Weighted clusters for a compass–Heisenberg-type model on a six-coordinated trigonal net, K = (−1, −1), J = −0.3

Spins 1/2 with Pauli matrices σ = (X, Y, Z) sit on an infinite six-coordinated trigonal net. Its 3D cell has six sites (A1 to A6), and A2(0,−1,−1) is A2 shifted by (0,−1,−1) cells. Each cell's 18 bonds form two symmetry classes:
class 1, K₁ = −1: x-bonds A1–A2, A1–A2(0,−1,−1), A1–A5, A1–A5(−1,0,−1), A2–A5(1,1,−1), A2–A5(0,2,−1), A3–A4, A3–A4(0,−1,−1), A3–A6(1,1,−1), A3–A6(0,1,−2), A4–A6, A4–A6(−1,1,0) (making separate nets)
class 2, K₂ = −1: y-bonds A1–A3, A2–A4(1,1,0), A5–A6(1,0,0); z-bonds A1–A3(0,0,1), A2–A4(1,0,0), A5–A6 (making chains)
H = Σ K σᵞᵢσᵞⱼ + J Σ σᵢ·σⱼ counts each bond once, with J = −0.3. Here γ is the bond's own axis. Bound the ground-state energy per site, e.

Bounds are rounded outwards (lower ones down, upper ones up), and a tiny safety margin can shift even round values. Gaps and percentages come from the printed numbers.

Let k₁, k₂ be the means of ⟨σᵞσᵞ⟩ over each class and c₁, c₂ those of ⟨σ·σ⟩ over each class. Then e = −2k₁ − k₂ − 0.6 c₁ − 0.3 c₂. A symmetry that permutes the bonds' axes permutes X, Y and Z with them, by a rotation that includes time reversal if the permutation is odd. One bond is diagonal in Bell states, with levels 1.9, 0.7, −1.3, −1.3. Term by term, e ≥ −3 × 1.3 = −3.9000.

Any state bounds e from above. These repeat a unit along the given cell vectors, perhaps with commuting or disjoint gates on top, so that interval arithmetic can evaluate them on the infinite lattice.
optimized unit | repeated by | e ≤
six unentangled spins | (1,0,0) (0,1,0) (0,0,1) | −2.9 + 10⁻⁶
six spins with 18 commuting gates exp(−iθSᶻSᶻ), one a bond, in local axes | (1,0,0) (0,1,0) (0,0,1) | −2.9452
one 13-site and one 11-site cluster | (1,1,−1) (1,0,1) (1,−1,−1) | −2.9246
one 16-site and one 8-site cluster joined by six 4-site gates | (1,1,−2) (1,0,1) (0,1,1) | −2.9378

For Anderson's cluster bound, spread one cell's total couplings, −12 for k₁, −6 for k₂, −3.6 for c₁ and −1.8 for c₂, over the matching terms in a cluster, to make an operator W. Averaged over its symmetry copies, ⟨W⟩ = 6e in the ground state, so e ≥ λ/6 for its lowest eigenvalue λ. The weights can be tuned, and other terms added with weights that cancel over equivalent places, since neither changes that average. These are five of 46 clusters tried with tuned weights, each the best trade-off of bound and simplicity in its size range, except V, picked as a weaker contrast:
I, a class-1 bond with three of its ten neighbours: A1, A2, A4(1,0,0), A3(0,0,1), A4(1,1,0)
II, a class-1 bond with five of its ten neighbours: A1, A2, A4(1,0,0), A3(0,0,1), A3, A4(1,1,0), A5
III, a class-1 bond with seven of its ten neighbours: A1, A2, A4(1,0,0), A3(0,0,1), A3, A4(1,1,0), A5(1,1,−1), A1(0,1,1), A2(0,−1,−1)
IV, a class-1 bond with nine of its ten neighbours: A1, A2, A4(1,0,0), A3(0,0,1), A3, A4(1,1,0), A5, A5(1,1,−1), A1(0,1,1), A5(0,2,−1), A5(−1,0,−1)
V, A1 with its six neighbours and four further sites: A1, A3, A3(0,0,1), A2, A5(−1,0,−1), A5, A2(0,−1,−1), A4, A6(0,1,−1), A6, A4(1,0,−1)

The table has certified lower bounds on e, with the number of free weights in brackets. The gap is from a row's best bound to the best trial state's energy, relative to that energy's magnitude, 2.9452.
cluster | sites | bonds by class | equal weights | tuned weights | added pair terms | added four-site terms | gap | seconds
I | 5 | 1+3 | −2.9844 | −2.9791 (4) | −2.9771 (10) | none free | 1.1% | 0.1
II | 7 | 2+4 | −2.9718 | −2.9545 (8) | −2.9483 (33) | not run | 0.11% | 0.7
III | 9 | 4+4 | −2.9788 | −2.9542 (12) | −2.9480 (58) | not run | 0.095% | 5
IV | 11 | 6+4 | −2.9823 | −2.9540 (16) | −2.9476 (95) | not run | 0.081% | 44
V | 11 | 8+4 | −3.0325 | −2.9652 (8) | −2.9504 (33) | not run | 0.18% | 28
On IV, tuned weights close 76% of the gap from −2.9823 and added pair terms 17%.

Number the sites of II from 1 to 7. Each row's terms share its weight evenly.
for | terms | equal weight | mean in a ground state of that W | tuned weight
k₁ | 1–2 | −6 | 0.955 | −11.3
k₁ | 1–7 | −6 | 0.988 | −0.7
k₂ | 1–4 | −1.5 | 0.103 | −1.6
k₂ | 1–5 | −1.5 | 0.103 | −1.6
k₂ | 2–3 | −1.5 | 0.186 | −1.4
k₂ | 2–6 | −1.5 | 0.186 | −1.4
c₁ | 1–2 | −1.8 | 0.969 | −3
c₁ | 1–7 | −1.8 | 0.993 | −0.6
c₂ | 1–4 | −0.45 | 0.993 | −0.5
c₂ | 1–5 | −0.45 | 0.993 | −0.5
c₂ | 2–3 | −0.45 | 0.981 | −0.4
c₂ | 2–6 | −0.45 | 0.981 | −0.4
Equal weights let k₂ be 0.103 on 1–4 but 0.186 on the equivalent 2–3. Tuning gives these two terms the weights −1.6 and −1.4, and both means become 0.116 in a mixture of the tuned W's lowest states. With these rounded weights, interval Cholesky factorization proves W ≥ −17.7271, so e ≥ −2.9546. The table's −2.9545 comes from a separate certificate, with the weights tuned to seven decimals.

The best lower bound is the table's entry for IV with added pair terms, whose certificate isn't printed. So −2.9476 ≤ e ≤ −2.9452, which is 0.0452 to 0.0476 below the unentangled state's −2.9.
uncertified mean | optimum of cluster IV | best trial state | difference × coefficient in e
k₁ | 0.9810 | 0.9837 | −0.0054
k₂ | 0.0965 | 0.0901 | 0.0064
c₁ | 0.9856 | 0.9837 | 0.0011
c₂ | 0.9917 | 0.9918 | −0.00003
The last column adds up to 0.0021, which differs from cluster IV's gap of 0.0024 owing to rounding.

Retuning cluster IV, without added terms, at other values of J gives these bounds, beside its uncertified means:
J | e ≥ | k₁ | k₂ | c₁ | c₂
−0.9 | −4.7376 | 0.99 | 0.08 | 0.99 | 0.99
−0.7 | −4.1416 | 0.98 | 0.09 | 0.99 | 0.99
−0.5 | −3.5468 | 0.98 | 0.10 | 0.99 | 0.99
−0.1 | −2.3650 | 0.97 | 0.14 | 0.97 | 0.98
0.1 | −1.9506 | 0.97 | 0.14 | 0.96 | −0.71
0.5 | −1.5001 | 0.33 | 0.33 | −0.34 | −0.33
Used as a trial state at another J, the original ground state has energy e + (2c₁ + c₂)(J + 0.3), which can't be below that row's bound. Since e ≤ −2.9452, J = −0.1 gives 2c₁ + c₂ ≥ (−2.3650 + 2.9452)/0.2 ≥ 2.901 and J = −0.9 gives 2c₁ + c₂ ≤ (−4.7376 + 2.9452)/(−0.6) ≤ 2.988.